A one-dimensional complex A₂B with contact forces

The real line holds two bosons A of mass 2 and charge −1 and one particle B of mass 5 and charge 4. H = Σpᵢ²/2mᵢ + Σgᵢⱼδ(xᵢ − xⱼ) over three pairs (ħ = 1), with the charges' products g(AA) = 1 and g(AB) = −4. Is A₂B stable, and where is the bottom E of its spectrum?

Decimal bounds, including those on the margin of stability, are rounded outwards (lower ones down, upper ones up). Percentages come from the printed bounds.

A pair of reduced mass μ has the cusp exp(−κ|x|), with κ = −μg: κ(AA) = −1 × 1 = −1 and κ(AB) = 4 × 10/7 = 40/7. So AB is bound at −½ × 40/7 × 4 = −80/7.

Hall–Post: the internal kinetic energy is the sum of the pairs' relative ones with weights (mᵢ + mⱼ)/9, and each weight divides that pair's energy. Dropping the AA repulsion leaves E ≥ −2 × (80/7)/(7/9) = −1440/49 ≥ −29.3878.

Barta: E is at least the least Hψ/ψ of any positive ψ. The product ψ of the three cusps cancels every δ, and decays in each gap at the rate a = Σκ of the pairs spanning it. With vᵢ = −∂ᵢ ln ψ/mᵢ, the two orderings up to reflection have
ordering | a | v | Hψ/ψ = −Σ½mv² | probability
AAB | 33/7, 80/7 | −33/14, −47/14, 16/7 | −1089/196 − 2209/196 − 640/49 = −2929/98 | 33/73
ABA | 33/7, 33/7 | −33/14, 0, 33/14 | −1089/196 − 1089/196 = −1089/98 | 40/73
The least value, in AAB, proves E ≥ −2929/98 ≥ −29.8878. The probabilities go as 1/Πa, halved for ABA with no separate mirror image, and averaging gives E ≤ −20031/1022 ≤ −19.5998.

The v need not be a gradient. Squaring ∂ᵢ + mᵢvᵢ proves E ≥ −max Σ½mv² whenever the separation speeds of two neighbours, before and after their exchange, add up to at least −2g: −2 for AA and 8 for AB. The optimum rounds to this, with v reversed and negated in mirror images.
ordering | v | Σ½mv²
AAB | −1.87, −2.87, 1.9 | 20.7588
ABA | −3.23, 0, 3.23 | 20.8658
In AAB, for instance, AA has 2 × (−1) = −2 and AB has 4.77 + 3.23 = 8 with ABA. Hence E ≥ −20.8658.

For an upper bound, let the rate in a gap depend freely on the two groups that it separates: a = 5.4 for A–AB and 10.7 for B–A₂.
ordering | probability | v | Σ½mv² | contacts Σga
AAB | 0.5023 | −2.7, −2.65, 2.14 | 25.76 | 5.4 − 42.8 = −37.4
ABA | 0.4977 | −2.7, 0, 2.7 | 14.58 | −21.6 − 21.6 = −43.2
The unrounded entries give E ≤ −20.0897, and sums of 3, 8 and 24 such functions, with identical particles told apart and then symmetrized, give −20.2779, −20.3236 and −20.3309 (0.76 s).

Against E ≤ −20.3309, relative gaps are 45% for Hall–Post, 47% for Barta and 2.3% for the unrounded v, whose bound is −20.8042 (6 ms). Dropping the AA repulsion lowers that to −23.344. Uncertified, the optimum's multipliers (and the trial state) give probability 0.576 (0.528) to AAB and 0.424 (0.472) to ABA, while ⟨δ⟩ is 2.16 (2.53) for AA and 5.47 (5.40) for AB.

Thresholds are −80/7 for A + AB and 0 for B + A₂. So A₂B is stable, by at least 8.9023 and at most 9.3757, against A + AB.